5 to 25 fermions held together by softened gravity

N identical fermions move in the three-dimensional continuum at zero total momentum, with H = Σpᵢ²/2m + Σv(rᵢⱼ) over all pairs and v(r) = −erf(r)/r. Units are ħ = m = 1. They have two spin states. Bound the bottom E of the spectrum when these hold 3 + 2, 3 + 3, 6 + 2 or 18 + 7 particles.

Bounds are rounded outwards (lower ones down, upper ones up), with each boson energy in the summary rounded up. Gaps come from the printed numbers.

Pairs. At zero total momentum H is the sum over pairs of ap² + v with a = 2/N (Hall–Post), so an even pair is above that operator's lowest even level, and an odd pair above its lowest odd one (0 if there is none). Even pairs outnumber odd ones by at most Σ(column − row) over the Young diagram whose columns are the spin populations.
Stars. H is also half the sum, over each choice of a central particle, of the others moving independently around it in ap² + v with a = 1/(N − 1) (Lévy-Leblond). They must fill its levels by Pauli's rule. Let Fₙ be the sum of the lowest n states; labels such as 1p count the levels within a partial wave. A spin state with n particles then contributes [(N − n)Fₙ + nFₙ₋₁]/2.
Upper bounds come from determinants of oscillator orbitals, the lowest being exp(−r²/2s), filled in the order x, y, z, xx, xy, xz, yy, …. With Q quanta, their internal kinetic energy is (Q + (3/2)(N − 1))/2s, and their potential energy is a sum of Talmi integrals Iₖ, the means of v in the densities r²ᵏ exp(−r²/2s). As v is concave in r², any tangent α + λr² lies above it, and that solvable problem bounds E from the same side (envelope theory).

N = 3 + 2. At a = 2/5 the even and odd levels are at least −0.3763 and −0.1513. The diagram gives −2, so at least 6 of the 10 pairs are odd, and E ≥ 4 × (−0.3763) + 6 × (−0.1513) ≥ −2.413. At a = 1/4 the lowest states are at or above −0.4742 (1s) and −0.2276 (1p ×3), so E ≥ F₃ + 3 F₂ + F₁ = 1 × (−0.9294) + 3 × (−0.7018) + 1 × (−0.4742) ≥ −3.509. The determinant has Q = 3 and ⟨H⟩ = 4.5/s + (7/2)I₀ + (11/2)I₁ + I₂. At s = 2.77, I₀, I₁, … ≈ −0.4412, −0.3166, −0.2554, so ⟨H⟩ ≈ 1.625 − 3.541 and E ≤ −1.916. The tangent at r = 4.05 has α ≈ −0.3704 and λ ≈ 0.007527, so E ≤ 10α + 9√(10λ) ≤ −1.234.

N = 3 + 3. At a = 1/3 the even and odd levels are at least −0.4140 and −0.1783. The diagram gives −3, so at least 9 of the 15 pairs are odd, and E ≥ 6 × (−0.4140) + 9 × (−0.1783) ≥ −4.089. At a = 1/5 the lowest states are at or above −0.5206 (1s) and −0.2708 (1p ×3), so E ≥ 3 F₃ + 3 F₂ = 3 × (−1.0622) + 3 × (−0.7914) ≥ −5.561. The determinant has Q = 4 and ⟨H⟩ = 5.75/s + 5I₀ + 8I₁ + 2I₂. At s = 2.19, I₀, I₁, … ≈ −0.4865, −0.3545, −0.2869, so ⟨H⟩ ≈ 2.626 − 5.842 and E ≤ −3.216. The tangent at r = 3.53 has α ≈ −0.42493 and λ ≈ 0.011367, so E ≤ 15α + 11.5√(12λ) ≤ −2.126.

N = 6 + 2. At a = 1/4 the even and odd levels are at least −0.4742 and −0.2276. The diagram gives −14, so at least 21 of the 28 pairs are odd, and E ≥ 7 × (−0.4742) + 21 × (−0.2276) ≥ −8.10. At a = 1/7 the lowest states are at or above −0.5886 (1s), −0.3421 (1p ×3), −0.2497 (2s) and −0.1886 (1d ×5), so E ≥ F₆ + 3 F₅ + 3 F₂ + F₁ = 1 × (−2.0532) + 3 × (−1.8646) + 3 × (−0.9307) + 1 × (−0.5886) ≥ −11.03. The determinant has Q = 8 and ⟨H⟩ = 9.25/s + (91/16)I₀ + (311/16)I₁ − (63/16)I₂ + (109/16)I₃. At s = 1.87, I₀, I₁, … ≈ −0.5183, −0.3820, −0.3102, −0.2666, so ⟨H⟩ ≈ 4.95 − 10.97 and E ≤ −6.02. The tangent at r = 3.49 has α ≈ −0.4298 and λ ≈ 0.01176, so E ≤ 28α + 18.5√(16λ) ≤ −4.00.

N = 18 + 7. At a = 2/25 the even and odd levels are at least −0.6964 and −0.4724. The diagram gives −167, so on average at least 233.5 of the 300 pairs are odd, and E ≥ 66.5 × (−0.6964) + 233.5 × (−0.4724) ≥ −156.7. At a = 1/24 the lowest states are at or above −0.7993 (1s), −0.6129 (1p ×3), −0.4866 (2s), −0.4552 (1d ×5), −0.3735 (2p ×3) and −0.3279 (1f ×7), so E ≥ 3.5 F₁₈ + 9 F₁₇ + 9 F₇ + 3.5 F₆ = 3.5 × (−8.1606) + 9 × (−7.8327) + 9 × (−4.0350) + 3.5 × (−3.5798) ≥ −148.0. The determinant has Q = 48 and ⟨H⟩ = 42/s + (4343/128)I₀ + (23255/128)I₁ − (7865/64)I₂ + (16155/64)I₃ − (16965/128)I₄ + (11187/128)I₅. At s = 0.65, I₀, I₁, … ≈ −0.74403, −0.60385, −0.51121, −0.44692, −0.40021, −0.36488, so ⟨H⟩ ≈ 64.62 − 163.79 and E ≤ −99.1. The tangent at r = 2.04 has α ≈ −0.7236 and λ ≈ 0.05655, so E ≤ 300α + 84√(50λ) ≤ −75.8.

Summary. The first bound puts every pair in the even level. The gap is between the best lower bound and the upper one, relative to the size of the lower bound.
N | no Pauli rule | parity | stars | upper bound | gap
3 + 2 | −3.763 | −2.413 | −3.509 | −1.916 | 21% (parity)
3 + 3 | −6.210 | −4.089 | −5.561 | −3.216 | 21% (parity)
6 + 2 | −13.28 | −8.10 | −11.03 | −6.02 | 26% (parity)
18 + 7 | −209.0 | −156.7 | −148.0 | −99.1 | 33% (stars)
Subtracting the energy of a Gaussian state of as many bosons proves that antisymmetry costs at least −2.413 + 3.645 = 1.232 for N = 5, −4.089 + 6.056 = 1.967 for N = 6, −8.10 + 13.05 = 4.95 for N = 8 and −148.0 + 208.2 = 60.2 for N = 25.